A ground-state bootstrap for a spin-½ chain with XXX and Z terms

Each site n ∈ ℤ has a spin ½, with Pauli matrices Xₙ, Yₙ, Zₙ, and

H = Σₙ [−XₙXₙ₊₁Xₙ₊₂ + Zₙ].

Without a trial state, bound ⟨Zₙ⟩ and the energy per site, e, in every translation-invariant ground state.

Bounds are rounded outwards (lower ones down, upper ones up). Widths and percentages come from the printed bounds.

A ground state is stationary and no local operator A can lower its energy, so ⟨[H, A]⟩ = 0 and ⟨A†[H, A]⟩ ≥ 0. Here

[H, Xₙ] = 2i(Yₙ),
[H, Yₙ] = 2i(−Xₙ − Xₙ₋₂Xₙ₋₁Zₙ − Xₙ₋₁ZₙXₙ₊₁ − ZₙXₙ₊₁Xₙ₊₂),
[H, Zₙ] = 2i(Xₙ₋₂Xₙ₋₁Yₙ + Xₙ₋₁YₙXₙ₊₁ + YₙXₙ₊₁Xₙ₊₂).

A semidefinite program over locally translation-invariant density matrices on four spins gives only ⟨Zₙ⟩ ≥ −1. Each line adds one equation, or the real part of one inequality, rescaled and with its strings translated to the origin. It was picked for its gain and brevity, from up to 12 violated ones tried at that step. Its value at the previous optimum and the program's new bound follow. Any last steps that gained almost nothing are left out.
- A = X₁Y₂X₃: ⟨Z₁ + X₁X₂X₃ − X₁Y₂Y₃ − Y₁Y₂X₃ + X₁Z₂X₄ + X₁Z₃X₄⟩ = 0 (was −1.00), and now ⟨Zₙ⟩ ≥ −0.941.

Starting afresh from ⟨Zₙ⟩ ≤ 1:
- A = 3X₁X₂ − iY₁X₂: ⟨20Z₁ + 6Z₁Z₂ − 3X₁X₂X₃⟩ ≤ −6 (was 26.00), and now ⟨Zₙ⟩ ≤ 0.032.
- A = 3X₁ − iY₁: ⟨10Z₁ − 3X₁X₂X₃⟩ ≤ −6 (was −1.10), and now ⟨Zₙ⟩ ≤ −0.337.
- A = X₁Y₂X₃: ⟨Z₁ + X₁X₂X₃ − X₁Y₂Y₃ − Y₁Y₂X₃ + X₁Z₂X₄ + X₁Z₃X₄⟩ = 0 (was 0.44), and now ⟨Zₙ⟩ ≤ −0.346.

Starting afresh from e ≤ 1.267:
- A = 2X₁X₂ − iX₁Y₂ − iY₁X₂: ⟨8Z₁ + 4Z₁Z₂ − 3X₁X₂X₃ + X₁Y₂Y₃ + Y₁Y₂X₃⟩ ≤ −4 (was 10.13), and now e ≤ 0.014.
- A = 2X₁ − iY₁ − X₁Z₂: ⟨2Z₁ − 2Z₁Z₂ − 3X₁X₂X₃ − X₁Y₂Y₃ − Y₁Y₂X₃⟩ ≤ −2 (was 2.19), and now e ≤ −0.666.
- A = 2X₁ − iY₁ + iY₁Z₂: ⟨2Z₁ − 2Z₁Z₂ − 5X₁X₂X₃ + 2X₁X₂X₃Z₄⟩ ≤ −4 (was −2.00), and now e ≤ −0.743.

The state may be averaged over complex conjugation and over the Pauli strings that commute with H, which settles many equations. With the remaining ones that fit the window (for single strings A within it), and the inequalities of all A on k adjacent spins, the bounds are as follows. Widths are those of e, relative to the estimate |e| ≈ 1.19837 from the trial state below.

spins | k | equations | ⟨Zₙ⟩ | e | width / |e| | time
3 | 1 | 0 | −1 to −0.316 | −1.415 to −0.942 | 39% | 0.07 s
4 | 2 | 1 | −0.941 to −0.374 | −1.267 to −0.983 | 24% | 0.09 s
5 | 3 | 5 | −0.873 to −0.412 | −1.248 to −1.064 | 15% | 0.3 s
6 | 4 | 32 | −0.839 to −0.464 | −1.248 to −1.137 | 9.3% | 6 s

A matrix-product state of bond dimension 32 has ⟨Zₙ⟩ = −0.5870 and proves e ≤ −1.19837. On six spins:

conditions | ⟨Zₙ⟩
equations only | −0.846 to 0.846
equations, k = 1 | −0.846 to −0.354
equations, k = 2 | −0.846 to −0.386
equations, k = 3 | −0.845 to −0.439
equations, k = 4 | −0.839 to −0.464
e ≤ −1.19837 only | −0.874 to −0.325
equations, k = 4, e ≤ −1.19837 | −0.767 to −0.464

The interval from commutators, of width 0.375, is 1.5 times narrower than the one from the trial energy, of width 0.549. On six spins positivity alone gives e ≥ −1.248, and commutators add nothing to these digits. Without a trial state, the best bounds are −0.839 ≤ ⟨Zₙ⟩ ≤ −0.464 and −1.248 ≤ e ≤ −1.137. They come from the first table's row for six spins. The programs' certificates are not printed.